Counting the levels of LiHe⁴⁺ under −1.125 at R = 8

An electron in ℝ³ has H = −½Δ − 3/r_A − 2/r_B in atomic units, with A and B fixed 8 apart. How many states, not counting spin, lie below E = −1.125?

Intervals for energies are rounded outwards (lower ends down, upper ends up). The percentage comes from the printed numbers.

The united atom, of charge 5, has n < 10/3 there, or 1 + 4 + 9 = 14 states. Separate atoms, each shifted by the other charge over R, have 1 + 4 = 5 on A under −7/8 and 1 on B under −3/4. The classical phase space holds 5.42. None of this is a proof.

With ξ = (r_A+r_B)/8, η = (r_B−r_A)/8 and axial angular momentum ±m, 2r_Ar_B(H + 1.125) splits into
X = −∂(ξ²−1)∂ + m²/(ξ²−1) + 36(ξ²−1) − 40ξ and Y = −∂(1−η²)∂ + m²/(1−η²) + 36(1−η²) − 8η.
Its positive prefactor keeps the number of negative directions, so each pair of eigenvalues with αᵢ + βⱼ < 0 is one level under −1.125, whose united-atom name has l = j+m and n = i+l+1. On Laguerre and Legendre series X and Y are diagonal plus squares. Dropping all squares gives αᵢ ≥ 12(2i+m+1) − m²/4 − 430/9 and βⱼ ≥ l(l+1) − 8. Keeping the squares among the first N and L coefficients raises these floors, and setting the other coefficients to zero gives ceilings. That brackets the number of levels at each m:
N | L | m=0 | m=1 | m≥2 | states | time
0 | 0 | 0–11 | 0–7 | 0–3 | 0–31 | 1 ms
2 | 3 | 3–9 | 1–3 | 0–1 | 5–17 | 5 ms
3 | 5 | 4–6 | 1 | 0 | 6–8 | 6 ms
4 | 7 | 4 | 1 | 0 | 6 | 6 ms

Here are the eigenvalues, each certified to a unit in its last place, and the last β with which each α has a negative sum. All of them grow with m, so the first empty m ends the list.
m = 0: α = −30.6, −9.0, 16.6, …; β = 3.7, 18.2, 24.6, 34.6, …. −30.6 pairs up to 24.6 (1sσ to 3dσ); −9.0 pairs up to 3.7 (2sσ).
m = 1: α = −20.9, 2.8, …; β = 15.3, 28.1, …. −20.9 pairs up to 15.3 (2pπ).
m = 2: α = −11.1, …; β = 26.9, …. No sum is negative.
That makes exactly 4 + 2×(1) = 6 states.

Compared with the united atom, 3sσ, 3pσ, 3pπ, 3dπ and 3dδ have risen above −1.125. The last level in is 2sσ, in [−1.35, −1.34], and the first out is 4fσ, in [−0.99, −0.98]. Phase space was 9.7% too low.

At R = 4, X's last terms become 9(ξ²−1) − 20ξ, and Y's 9(1−η²) − 4η.
m = 0: α = −16.90, −6.96, 6.80, …; β = 1.65, 7.80, 10.89, 16.81, 24.67, …. −16.90 pairs up to 16.81 (1sσ to 4fσ); −6.96 pairs up to 1.65 (2sσ).
m = 1: α = −13.2, −1.0, …; β = 7.2, 11.8, 17.1, …. −13.2 pairs up to 11.8 (2pπ, 3dπ).
m = 2: α = −9.2, …; β = 12.9, …. No sum is negative.
That makes exactly 5 + 2×(2) = 9 states. From R = 8, the list gains 3dπ and 4fσ.

At R = 16, X's last terms become 144(ξ²−1) − 80ξ, and Y's 144(1−η²) − 16η.
m = 0: α = −58.5, −13.0, 36.5, …; β = 7.7, 38.3, 52.8, 80.3, …. −58.5 pairs up to 52.8 (1sσ to 3dσ); −13.0 pairs up to 7.7 (2sσ).
m = 1: α = −36.8, 10.7, …; β = 31.3, 60.4, …. −36.8 pairs up to 31.3 (2pπ).
m = 2: α = −15.0, …; β = 54.9, …. No sum is negative.
That makes exactly 4 + 2×(1) = 6 states.